Is there a gap in a qubit chain with the moves 0001 ↔ 1000 and 1011 ↔ 1110?

Each site of an infinite chain has the states |0⟩, |1⟩, and H = Σhᵢ, where hᵢ acts on 4 consecutive sites as P₁ + P₂ + 2P₃, with orthogonal projectors on
P₁: 2|0001⟩ − |1000⟩
P₂: |1011⟩ + 2|1110⟩
P₃: |1001⟩
Bound Δ, the infimum of the positive spectrum over all finite defects and domain walls between zero-energy states.

All bounds are rounded outwards (lower ones down, upper ones up). The percentage width comes from the printed bounds, as does the percentage after “at least”, which is rounded down.

The moves conserve the count N(1). Up to period 3, the repeating patterns on which no term acts are 0, 1 and 01.

Upper bounds. H maps a finite defect in such patterns only to other shapes and positions of it, and any positive level among these is at least Δ (z is the Bloch phase per step, tried at ±1). A search of hundreds of defects for low levels gave these examples:
- …1010 0101 1010… and …1010 01110 0101… form a closed class, which stays in place. On it 5H = [[11,2], [2,24]]. Here the lowest level is (35 − √185)/10 ≤ 2.140.
- …000 1 000… only hops, in steps of 3. On it 5H = 5 − 2z − 2z⁻¹. At z = 1 this is 1/5.
- …0101 10 111… reaches more than 1000 shapes. Keeping 3, 10, 40, 200, 1000 of them, always adding the narrowest neighbour (widths up to 4, 8, 12, 16, 20), and minimizing ⟨H²⟩/⟨H⟩, which ignores zero modes, gives Δ ≤ 0.390, 0.194, 0.117, 0.1025, 0.1002.

On 5 sites, h₁+h₂ splits the strings on which it acts into connected classes:
00001 01000 (and 5 more with this spectrum): [[4,−2], [−2,1]]/5, eigenvalues 0, 1
00011 10001 11000: [[4,−2,0], [−2,5,−2], [0,−2,1]]/5, eigenvalues 0, 3/5, 7/5
01001 (and 3 more with this spectrum): 2

On 7 sites, h₁+h₂+h₃+h₄ has these lowest classes:
0000111 0100011 0101100 0110001 0111000: [[4,−2,0,0,0], [−2,5,0,−2,0], [0,0,1,0,2], [0,−2,0,5,−2], [0,0,2,−2,5]]/5, characteristic polynomial x(25x² − 40x + 11)(25x² − 60x + 31), eigenvalues 0, (4 − √5)/5, (6 − √5)/5, (4 + √5)/5, (6 + √5)/5
0001111 1000111 1011001 1100011 1101100 1110001 1111000: [[4,−2,0,0,0,0,0], [−2,5,0,−2,0,0,0], [0,0,11,0,0,2,0], [0,−2,0,5,0,−2,0], [0,0,0,0,1,0,2], [0,0,2,−2,0,9,−2], [0,0,0,0,2,−2,5]]/5, eigenvalues 0.0174, 0.346, 0.769, 1.05, …
0101101 0111001 (and 2 more with this spectrum): [[1,2], [2,14]]/5, characteristic polynomial 5x² − 15x + 2, eigenvalues (15 − √185)/10, (15 + √185)/10
1011011 1011110 1110011 1110110 1111100: [[2,2,2,0,0], [2,5,0,2,0], [2,0,14,0,0], [0,2,0,5,2], [0,0,0,2,4]]/5, characteristic polynomial 625x⁵ − 3750x⁴ + 7525x³ − 6100x² + 1824x − 128, eigenvalues 0.0993, 0.453, 1.01, 1.57, …

Lower bounds. Let εₘ be the least nonzero level of m consecutive terms with open ends. Terms more than 3 apart commute, so their products are ≥ 0, and ‖h‖ ≤ 2. Squaring the block and adding its translates, as Knabe did, then gives Δ ≥ (mεₘ − 3² × 2)/(m − 3), which no length below makes positive. More flexibly, a semidefinite program makes Σᵢⱼhᵢhⱼ/(m − |i − j|) − γΣhᵢ/m + Y⊗1 − 1⊗Y ≥ 0 on the block, where Y acts on the excited states of m − 1 terms, within each class of strings that they connect. Over all translates Y cancels and only distant products are missing, so H² ≥ γH and Δ ≥ γ.
m | largest matrix | εₘ ≥ | in the class of | unknowns in Y | γ | seconds
4 | 8 | 0.0173 | 0001111 | 48 | fails (≈ −0.37) | 0.08
5 | 12 | 0.0138 | 00011011 | 173 | fails (≈ −0.27) | 0.2
6 | 23 | 0.000994 | 000110111 | 561 | 0.0613 | 1
7 | 33 | 0.000805 | 0001101011 | 1794 | 0.0900 | 4
8 | 58 | 0.00006 | 00011010111 | 5687 | 0.0964 | 53
9 | 102 | 0.00004 | 000110101011 | – | not run | 0.5

What mattered at m = 7. Each version of that inequality is limited by a worst block state (uncertified), whose products at distance 0, 1, … add up to about the best γ, in units of its energy. With Y = 0 it has ≈0, 49, 2, 1, 46, <1, 2% of its energy on successive terms, whereas Y forces equal shares.
version | % of its energy in the leading parts of h | products by distance | γ
Y = 0 | P₂: 51, P₁: 41, P₃: 8 | 1.081, 0.040, −0.218, −1.666, 0.026, ≈0, ≈0 | none
no products beyond distance 3 | P₂: 55, P₃: 31, P₁: 14 | 1.308, −0.005, −1.090, −0.271 | none
full | P₂: 55, P₃: 26, P₁: 19 | 1.2572, −0.0126, −1.0058, −0.2170, 0.0422, 0.0249, 0.0012 | 0.0900

So 0.0964 ≤ Δ ≤ 0.1002, a width of 3.8% of the upper bound. The level ε₉ ≤ 0.00005, with 45, 3, <1, 47, 1, 4, <1, <1, ≈0% of its energy on successive terms, lies at least 99% below Δ: the ends put it inside the bulk gap.